Quantum free energy of a crystal with the fluorite structure at T = 1/4

An infinite crystal has lattice vectors (0, 2, 2), (2, 0, 2) and (2, 2, 0), with A of mass 1 at (0, 0, 0) and B of mass 4 at (1, 1, 1), (3, 3, 3). Each pair along a unit vector n has energy ½κ(n·(u − u′))² in its displacements, with κ = 6 at distance √3 and κ = 1 at distance 2. With ħ and Boltzmann's constant 1, bound W, the excess of the quantum over the classical free energy per mode.

Bounds are rounded outwards (lower ones down, upper ones up), and the gaps between them come from the printed numbers.

W is the mean of g = T ln(sinh y/y), y = 2√x, over the eigenvalues x = ω² of D, the matrix of force constants with each row divided by the mass of its site. As a sum of T ln(1 + x/ν²) over Matsubara frequencies ν, g(x) has derivatives of alternating sign. Since (a − b)² ≤ 2a² + 2b² for each spring, x is at most twice the highest ω² of one atom with the rest clamped, so x ≤ 32.

Site A has eight springs of 6 to mass 4, so its own block of D has eigenvalues 16, 16, 16 and it adds to tr D² 3×16² + 8×9 = 840.
Each of the two sites B has four springs of 6 to mass 1 and six springs of 1 to mass 4, so its own block of D has eigenvalues 5/2, 5/2, 5/2 and it adds to tr D² 3×(5/2)² + 4×9 + 6×1/16 = 441/8.

For k = 0, 1, …, the moments mₖ = ⟨xᵏ⟩ begin 1, 7, 1267/12, 14579/8, 6152419/192, 217068523/384, 5111858781/512. The means of (32 − x)xᵏ begin 25, 1421/12, 37351/24, 5044253/192, 58895431/128.

A Gauss, Radau or Lobatto rule replaces the spectrum by a few weighted nodes with the same moments up to order K, fixing none, one or both ends of x's range as nodes. The others are the roots of a polynomial that is orthogonal under the weight which vanishes at those ends. The rule integrates a Hermite interpolant of g, whose remainder has one sign, so rules with a node at 0 give lower bounds and the others upper bounds.
K = 1: Lobatto gives (25/32) g(0) + (7/32) g(32), so W ≥ 0.448.
   Gauss gives g(7), so W ≤ 0.734.
K = 2: Radau gives (97/181) g(0) + (84/181) g(181/12), so W ≥ 0.582.
   Radau gives 0.9170 g(1421/300) + (679/8179) g(32) ≈ 0.502 + 0.170, so W ≤ 0.672.
K = 3: Lobatto gives 0.4997 g(0) + 0.4778 g(13.14) + 0.02251 g(32) ≈ 0 + 0.5466 + 0.0461, so W ≥ 0.592.
   Gauss, from the roots of 8148x² − 155994x + 231665, gives 0.6618 g(1.623) + 0.3382 g(17.52) ≈ 0.151 + 0.470, so W ≤ 0.621.
K = 4: Radau, from the roots of x² − 19.8252x + 38.6912, gives 0.1421 g(0) + 0.52639 g(2.1945) + 0.33151 g(17.631) ≈ 0 + 0.15539 + 0.46219, so W ≥ 0.6175.
   Radau, from the roots of x² − 18.988x + 27.688, gives 0.65854 g(1.5916) + 0.340659 g(17.3964) + 0.0008004 g(32) ≈ 0.14785 + 0.47074 + 0.00164, so W ≤ 0.6203.

Gaps are relative to the last row's midpoint, W ≈ 0.618, and some odd K are skipped.
K | W ≥ | W ≤ | gap/W
5 | 0.6178 | 0.6189 | 0.18%
6 | 0.61810 | 0.61864 | 0.087%
7 | 0.61815 | 0.61837 | 0.036%
8 | 0.618338 | 0.618361 | 0.0037%
10 | 0.6183424 | 0.6183471 | 0.00076%
12 | 0.61834508 | 0.61834551 | 7.0×10⁻⁵%
These rules and 12 exact moments took 1 s. The Wigner–Kirkwood series begins 7/6 − 1267/540 + 29158/2835 − 878917/16200 ≈ −45.15, with growing terms. Over a range of T, K = 8 gives:
T | W ≥ | W ≤
1 | 0.262600 | 0.262601
1/2 | 0.433336 | 0.433337
1/4 | 0.618338 | 0.618361
1/8 | 0.78174 | 0.78222
1/16 | 0.9040 | 0.9060

Doubling the mass of every A changes the moments to 1, 13/3, 403/12, 7409/24, 569699/192, …, and K = 12 then gives 0.45896576 ≤ W′ ≤ 0.45896591. The reduced isotopic partition-function ratio r per A has ln r = 9(W − W′)/T, so 5.737650 ≤ ln r ≤ 5.737671, where Bigeleisen and Mayer's first-order formula gives 16.0.